Lowest energy at 2 flux quanta per cell in a rectangular lattice with plane group p2mm

A spinless charge in the infinite plane has H = (−i∇ − A)² + V, with

V = −0.1 C₁ − 0.1 C₂ + 0.05 C₃
C₁ = cos x
C₂ = cos y
C₃ = cos x cos y

The coordinates are the phases bᵢ·r of the cell's reciprocal basis, so ∇² = ∂x² + 1.5∂y², with energies in units of ħ²b₁²/2m. Reciprocal vectors G = (h, j) have integer entries, and |G|² = h² + 1.5j². Lengths are in units of 1/b₁. The field B = curl A is uniform, and B times the cell's area is 2π × 2. Bound the bottom E₀ of the spectrum.

Bounds are rounded outwards (lower ones down, upper ones up) unless marked ≈, and the factors exp(−X/2) and √(1 − exp(−X)) below are rounded up. Percentages come from the printed numbers.

The cell's area is 4π²/√1.5, so B ≈ 0.3898484, and without V the Landau levels are (2n + 1)B. Term by term V ≥ −(0.1×1 + 0.1×1 + 0.05×1) = −0.25, and subdividing the cell proves V ≥ v = −0.151. Hence E₀ ≥ B + v ≥ 0.2388. By the diamagnetic inequality, E₀ is also at least its value with no field, which plane waves put above −0.0083. To mix the two, let K = (−i∇ − A)² ≥ B and write H = 0.9K + (0.1K + V). The bracket is at least the bottom of −0.1∇² + V, which plane waves put above −0.0539. So E₀ ≥ 0.9B − 0.0539 ≥ 0.2969, better than either.

Let P project on the lowest Landau level. It turns a wave exp(iG·r) into exp(−X/2) times a unitary, with X = |G|²/2B. These are the waves of V and V²:

wave | G² | sum of coefficients' sizes ≤ | X | exp(−X/2) ≤
C₁ | 1 | 1 | 1.283 | 0.527
C₂ | 1.5 | 1 | 1.924 | 0.383
C₃ | 2.5 | 1 | 3.206 | 0.202
C₄ = cos 2x | 4 | 1 | 5.13 | 0.077
C₅ = cos 2x cos y | 5.5 | 1 | 7.05 | 0.030
C₆ = cos 2y | 6 | 1 | 7.70 | 0.022
C₇ = cos x cos 2y | 7 | 1 | 8.98 | 0.012
C₈ = cos 2x cos 2y | 10 | 1 | 12.8 | 0.002

So ‖PVP‖ ≤ 0.1×0.527 + 0.1×0.383 + 0.05×0.202 = 0.1011. Each wave leaks out of the level with amplitude √(1 − exp(−X)), so the squared coupling to higher levels is at most (0.1×0.851 + 0.1×0.925 + 0.05×0.98)² ≤ 0.0514. It's also at most ‖PV²P‖, and
V² = 0.010625 − 0.005 C₁ − 0.005 C₂ + 0.02 C₃ + 0.005625 C₄ − 0.005 C₅ + 0.005625 C₆ − 0.005 C₇ + 0.000625 C₈
makes that at most 0.010625 + 0.005×0.527 + 0.005×0.383 + 0.02×0.202 + 0.005625×0.077 + 0.005×0.03 + 0.005625×0.022 + 0.005×0.012 + 0.000625×0.002 ≤ 0.0200. The two blocks of H are at least B − 0.1011 ≥ 0.28874 and 3B + v ≥ 1.01854. The 2×2 matrix with that diagonal and squared coupling 0.02 gives E₀ ≥ 0.2622, which is no improvement. From above, the level's Gaussian state damps each wave by exp(−X). Centred at (0, 0)π, where C₁ ≈ 1.00, C₂ ≈ 1.00 and C₃ ≈ 1.00, it gives E₀ ≤ 0.3496.

The unitaries for (1, 0) and (0, 1) commute up to exp(±2πi × 1/2), so they reduce to 2×2 clock and shift matrices, times phases exp(iθ₁) and exp(iθ₂). Now let P keep N levels. At each θ, Ritz's method gives an upper bound. Any E < (2N + 1)B + v is a lower one if no eigenvalue falls below it on subtracting [PV²P − (PVP)²]/[(2N + 1)B + v − E] (Schur). The best state's energy is stationary in θ, so a grid of half-spacing δ misses it by at most ½Σ|V(G)|(|h| + |j|)²δ² ≈ 0.200δ², an allowance that the lower bounds include.

N | (2N + 1)B + v | E₀ ≥ | E₀ ≤ | width/(B − E₀) | allowance for θ | time
1 | 1.02 | 0.3192 | 0.3248 | 8.4% | 1.9×10⁻⁵ | 0.2 s
2 | 1.80 | 0.3221 | 0.3248 | 4.0% | 1.9×10⁻⁵ | 0.2 s
4 | 3.36 | 0.32279 | 0.32329 | 0.75% | 1.9×10⁻⁵ | 0.2 s
8 | 6.48 | 0.322865 | 0.322890 | 0.037% | 1.9×10⁻⁵ | 0.2 s

So 0.322865 ≤ E₀ ≤ 0.322890, and the lattice lowers the energy by between 0.066958 and 0.066984. The lowest level's upper bound alone finds 97% of the proved 0.066958. At other fields:

flux quanta | B | E₀ | B − E₀
0 | 0 | [−0.0083, −0.0082] | [0.0082, 0.0083]
1 | 0.19492 | [0.1472, 0.1474] | [0.0475, 0.0478]
2 | 0.3898484 | [0.322865, 0.322890] | [0.066958, 0.066984]
4 | 0.779697 | [0.6907, 0.6908] | [0.0888, 0.0890]